Bose–Bose mixture on the honeycomb lattice at filling 1/4 + 1/4

Each site of the infinite honeycomb lattice holds any number of bosons a and b, with n = n_a + n_b. A site has 3 neighbours.
H = −Σ_⟨ij⟩ K_ij + Σ u_i, with K_ij = a_i†a_j + ½b_i†b_j + h.c. and u = 15n_a(n_a − 1) + 15n_b(n_b − 1) − (15/2)n_a n_b.
Bound e, the lowest energy per site at mean density ⟨n_a⟩ = 1/4 and ⟨n_b⟩ = 1/4.

Bounds and percentage ranges are rounded outwards (lower ends down, upper ends up). Gaps and other percentages come from the printed numbers.

Anderson's bound writes H as a sum of overlapping cluster Hamiltonians h, each at least its lowest level. A chemical potential handles the density: replacing u by v = u + 4.8n shifts e by 2.4. Each h conserves N = Σ n, so small N can be diagonalized (levels at or near the minimum are rounded down, to certified floors). For the tail of large N, h is bounded by a sum of one-site floors, since K_ij ≤ κ_i + κ_j with κ = n_a + ½n_b, and minimizing over the composition gives u ≥ (45/8)n² − 15n. Of the coefficients of n_a and n_b, the lower is used for n.
A bond has h = −K₁₂ + (1/3)(v₁ + v₂). On |a, b⟩, |ab, 0⟩ (symmetrized) it is [3.2, −3/2; −3/2, 0.7]. For N = 0…4 the lowest levels, with their (N_a, N_b), are 0, 0.6 (1, 0), −0.0026 (1, 1), 1.196 (1, 2), 0.915 (2, 2). For whole n the floor is 1.875n² − 4.4n ≥ 5n − 11.325 on each end, so h ≥ 5N − 22.65, which is at least 2.35 from N = 5 on. So e ≥ −2.4 + 3/2 × (−0.0026) ≥ −2.404.

For the star of bonds around a site, let h be 0.78u + 3.53n_a + 2.86n_b at the centre, plus the mean of 0.22u + 1.3n_a + 0.77n_b − 1.5K over its 3 neighbours. For N = 0…5 the lowest levels, with their (N_a, N_b), are 0, 0.187 (0, 1), −0.0568 (1, 1), 0.06 (1, 2), −0.053 (2, 2), 0.059 (2, 3), and none is below 0.028 from there to N = 12. For whole n the floor is 4.3875n² − 9.67n ≥ 2n − 7.2825 on the centre and 0.4125n² − (7/6)n ≥ 2n − 91/15 on each of 3 tips, so h ≥ 2N − 25.4825, which is at least 0.5175 from N = 13 on. The stars add up to H with u replaced by u + 4.83n_a + 3.63n_b, so e ≥ −2.115 − 0.0568 ≥ −2.172.

Trial states bound e from above. The best Gutzwiller product of one-site states that was found without phase separation has probabilities P(0), P(1), … ≈ 0.719, 0.062, 0.218, 0.001, <0.001, … with |⟨a⟩| = 0.24 and |⟨b⟩| = 0.24. From its unrounded amplitudes, on-site energy −1.63 and hopping −0.265 give e ≤ −1.895. Products of clusters of 2 sites, holding 1/3 of the bonds, give −1.947. Those of 3 sites, holding 4/9 of the bonds, give −1.984. Gathering everything into a cluster product of density 1, with the rest empty, gives 1/2 × (−3.916), or e ≤ −1.958.

In the table, a cluster's bonds first have equal weights within a class, each with its share of its ends. Then each u, n_a, n_b and bond gets its own weight. The chemical potential is optimized for every entry. Sectors up to the listed N are certified one by one, on symmetric states, which hold the lowest level by Perron–Frobenius. Gaps from the reweighted bounds to −1.984 are relative to T = 0.211, the size of the hopping energy in the cluster product.
clusters | sites | N ≤ | states in the largest sector | e ≥ (equal) | e ≥ (reweighted) | gap | seconds
bonds | 2 | 18 | 50 | −2.402 | −2.402 | 198% | 0.8
pairs of adjacent bonds | 3 | 8 | 117 | −2.279 | −2.251 | 127% | 0.6
stars | 4 | 13 | 1843 | −2.205 | −2.172 | 89% | 5

Once averaged over the lattice's symmetries, a state has the same ⟨n⟩, ⟨u⟩ and ⟨K⟩ throughout each class, and reweighting exploits that. The optimum of the equally weighted stars has these uncertified averages:
part | averages | its best share of the class's u or K
α: 1 site of degree 3 | ⟨n⟩ = 0.53, ⟨u⟩ = −1.570 | 0.78
β: 3 sites of degree 1 | ⟨n⟩ = 0.47, ⟨u⟩ = −1.570 | 0.22
3 bonds α–β | ⟨K⟩ = 0.42 | 1.00
After reweighting, ⟨u⟩ = −1.551 on sites and ⟨K⟩ = 0.41 on bonds. Leaving the weights of n or of u unoptimized gives −2.205 or −2.205. With all weights free, also making equivalent sites agree on every P(n) up to n = 4 adds nothing visible. At the reweighted optimum (−2.172) the 4-site cluster has N = 2, and P(n) ≈ 0.707, 0.086, 0.207, <0.001, … on a site of degree 3, against 0.737, 0.027, 0.236, <0.001, … in the cluster product. Thus −2.172 ≤ e ≤ −1.984, and the Gutzwiller bound is too high by 42% to 132% of T.

With the hopping scaled by s, using reweighted pairs of adjacent bonds:
s | e ≥ | Gutzwiller e ≤
1/4 | −1.898 (limited by the tail) | −1.874
1/2 | −1.969 | −1.874
3/4 | −2.089 | −1.874
5/4 | −2.444 | −1.998
3/2 | −2.660 | −2.149
2 | −3.135 | −2.525
As e is concave in s, the true hopping energy at s = 1 is at least (−3.135 + 1.984)/1 = −1.151 and at most (−1.984 + 1.898)/0.75 < −0.114.